Stretching zero-point energy of propionyl chloride

Consider the 9 bonds of propionyl chloride (SMILES CCC(=O)Cl), with the dihedral O–C–C–C near 0°, leaving out all other motion: 1 is C–C (1.510 Å, a = 1.88 Å⁻¹); 2 is C–C (1.525 Å, a = 1.73 Å⁻¹); 3 is C–O (1.184 Å, a = 2.27 Å⁻¹); 4 is C–Cl (1.820 Å, a = 1.72 Å⁻¹); 5 and 6 are C–H (1.103 Å, a = 1.94 Å⁻¹); 7 is C–H (1.100 Å, a = 1.93 Å⁻¹); 8 and 9 are C–H (1.100 Å, a = 1.93 Å⁻¹). With Δrᵢ a bond's extension and aᵢ its Morse parameter, let xᵢ = aᵢΔrᵢ ∈ ℝ, pᵢ = −i∂/∂xᵢ and yᵢ = 1 − exp(−xᵢ). Wilson's kinetic matrix and B3LYP/def2-SVP force constants, rounded and without couplings under 0.4%, give symmetric matrices g and f. In cm⁻¹, H = p·gp + y·fy, with

p·gp = 9.93p₁² + 8.41p₂² + 12.7p₃² + 5.58p₄² + 68.2(p₅² + p₆²) + 67.5(p₇² + p₈² + p₉²) − 3.6(p₁p₂ + p₂p₅ + p₂p₆) − 7.3p₁p₃ − 3.4(p₁p₄ + p₂p₈ + p₂p₉) − 3(p₁p₅ + p₁p₆) − 3.2(p₂p₇ + p₈p₉) − 5.6p₃p₄ − 2.7p₅p₆ − 3.3(p₇p₈ + p₇p₉),
y·fy = 31200y₁² + 38600y₂² + 74000y₃² + 20400y₄² + 34900(y₅² + y₆²) + 36000y₇² + 36100(y₈² + y₉²) + 3000y₁y₂ + 6300y₁y₃ + 4600y₁y₄ + 830(y₁y₅ + y₁y₆) + 1100(y₂y₅ + y₂y₆) + 770y₂y₇ + 960(y₂y₈ + y₂y₉) + 15000y₃y₄ + 490y₅y₆ + 300(y₇y₈ + y₇y₉) + 330y₈y₉.

Bound its lowest eigenvalue E. All claims are about this model, not about experiment.

Bounds, including any figure marked "at least", are rounded outwards (lower ones down, upper ones up); within lower bounds, ε and d·η/2 are rounded up, and the bonds' energies down. The percentages below come from the printed numbers.

Uncoupled, each bond would be a Morse oscillator with energy √(gᵢᵢfᵢᵢ) − gᵢᵢ/4, in all 554.129 + 567.657 + 966.258 + 335.995 + 2·1525.733 + 1541.971 + 2·1544.134 = 10105.744. Since |2gᵢⱼpᵢpⱼ| ≤ ε(gᵢᵢpᵢ² + gⱼⱼpⱼ²) for ε = |gᵢⱼ|/√(gᵢᵢgⱼⱼ), and likewise for f, paying for the cross terms leaves the shares (0.132, 0.439, 0.341, 0.438, 0.846, 0.846, 0.882, 0.879, 0.879) of the gᵢᵢ and (0.772, 0.889, 0.74, 0.714, 0.964, 0.964, 0.979, 0.977, 0.977) of the fᵢᵢ. So E ≥ 177.35 + 355.01 + 485.89 + 188.06 + 2·1378.82 + 1433.65 + 2·1431.76 = 8261.12, and with one quantum in bond 1 the next level is at least 8613.87.

Completing a square with any vector field F(x) gives p·gp ≥ div F − F·g⁻¹F. Take F = N(y − η) for a matrix N with diagonal d, so that div F = Σdᵢ(1 − yᵢ), and put η = f⁻¹d/2. What remains is a quadratic form, and

E ≥ tr N − d·η/2 whenever f − Nᵀg⁻¹N ⪰ 0.

For N = diag(279.2, 353.9, 685.5, 207.1, 1449.3, 1449.3, 1485.6, 1486.8, 1486.8) that matrix has the pivots 20200, 22200, 18400, 9230, 2980, 2250, 2640, 1970, 10.6, and E ≥ 8883.5 − 77.99. The choice N = √(gf) makes the matrix vanish. Its trace is half the sum of the harmonic frequencies 575.4, 974.9, 1175.5, 1931.4, 3057.6, 3065.5, 3105.0, 3151.1, 3151.6, which before their rounding is at least 10093.94. It has d = (524.53, 559.35, 949.23, 298.40, 1541.86, 1541.86, 1558.16, 1560.27, 1560.27) and η = (0.00665, 0.00562, 0.00568, 0.00448, 0.0218, 0.0218, 0.0214, 0.0213, 0.0213), whose unrounded values give d·η/2 ≤ 90.23.

From above, take the product of exp(−bᵢ(1 − mᵢ)xᵢ + bᵢyᵢ), with b = (56.05, 67.75, 76.33, 60.46, 22.62, 22.62, 23.09, 23.13, 23.13) and means ⟨y⟩ = m = (0.00709, 0.00574, 0.0057, 0.00537, 0.0218, 0.0218, 0.0214, 0.0214, 0.0214). Its energy is 5008.81 (kinetic) + 5008.83 (variances) + 91.09 (m·fm). Ritz's method multiplies it by polynomials in y. Each distance below is to the best opposite bound, 10003.71 or 10004.15, relative to the anharmonic correction 90.23.

method | bound | distance | time
N diagonal | ≥ 8805.51 | 1330% | 80 ms
N on bonds that meet (39 entries) | ≥ 9992.3 | 13% | 50 ms
N full (81 entries) | ≥ 10003.71 | 0.49% | 50 ms
degree 0 (1 function) | ≤ 10108.8 | 116% | 60 ms
degree 2 (55 functions) | ≤ 10013.6 | 11% | 90 ms
degree 4 (715 functions) | ≤ 10005.1 | 1.5% | 100 ms
degree 6 (5005 functions) | ≤ 10004.15 | 0.49% | 400 ms

Temple's inequality cannot start, since 8613.87 is 1390 below the trial energy. So 10003.71 ≤ E ≤ 10004.15 for propionyl chloride, and the uncoupled value is too high by at least 100.

Forcing some entries of N to zero, and maximizing its trace again, shows what the 5 kinds of pair with the largest |NᵢⱼNⱼᵢ| are worth; the loss is the fall in the lower bound. Couplings are relative to the geometric mean of the diagonal, and the correlation of the y's is the Ritz state's.

pairs | bonds | in g | in f | correlation | loss
(1,3) | C–C, C–O | −0.325 | 0.066 | −0.183 | 200
(3,4) | C–O, C–Cl | −0.333 | 0.193 | −0.237 | 110
(1,4) | C–C, C–Cl | −0.228 | 0.091 | −0.181 | 99
(1,2) | C–C, C–C | −0.197 | 0.043 | −0.127 | 78
(2,5) (2,6) | C–C, C–H | −0.075 | 0.015 | −0.040 | 78

For other masses, recalculate the full N, and the Ritz value at degree 6 with b and m adapted to the new g. A deuteron on bond 5 makes g₅₅ = 36.75 and 9599.13 ≤ E ≤ 9599.58. A deuteron on bond 7 makes g₇₇ = 36.37 and 9595.69 ≤ E ≤ 9596.13. A deuteron on bond 8 makes g₈₈ = 36.37 and 9595.00 ≤ E ≤ 9595.44. In this model deuterium therefore prefers bond 8 (C–H), by at least 0.25 cm⁻¹.

Gaps and ratios use the printed bounds unless stated. Intermediate decimals and uncertified values are each rounded from full precision. The final lower bound is that of the full N, kept to eight decimals.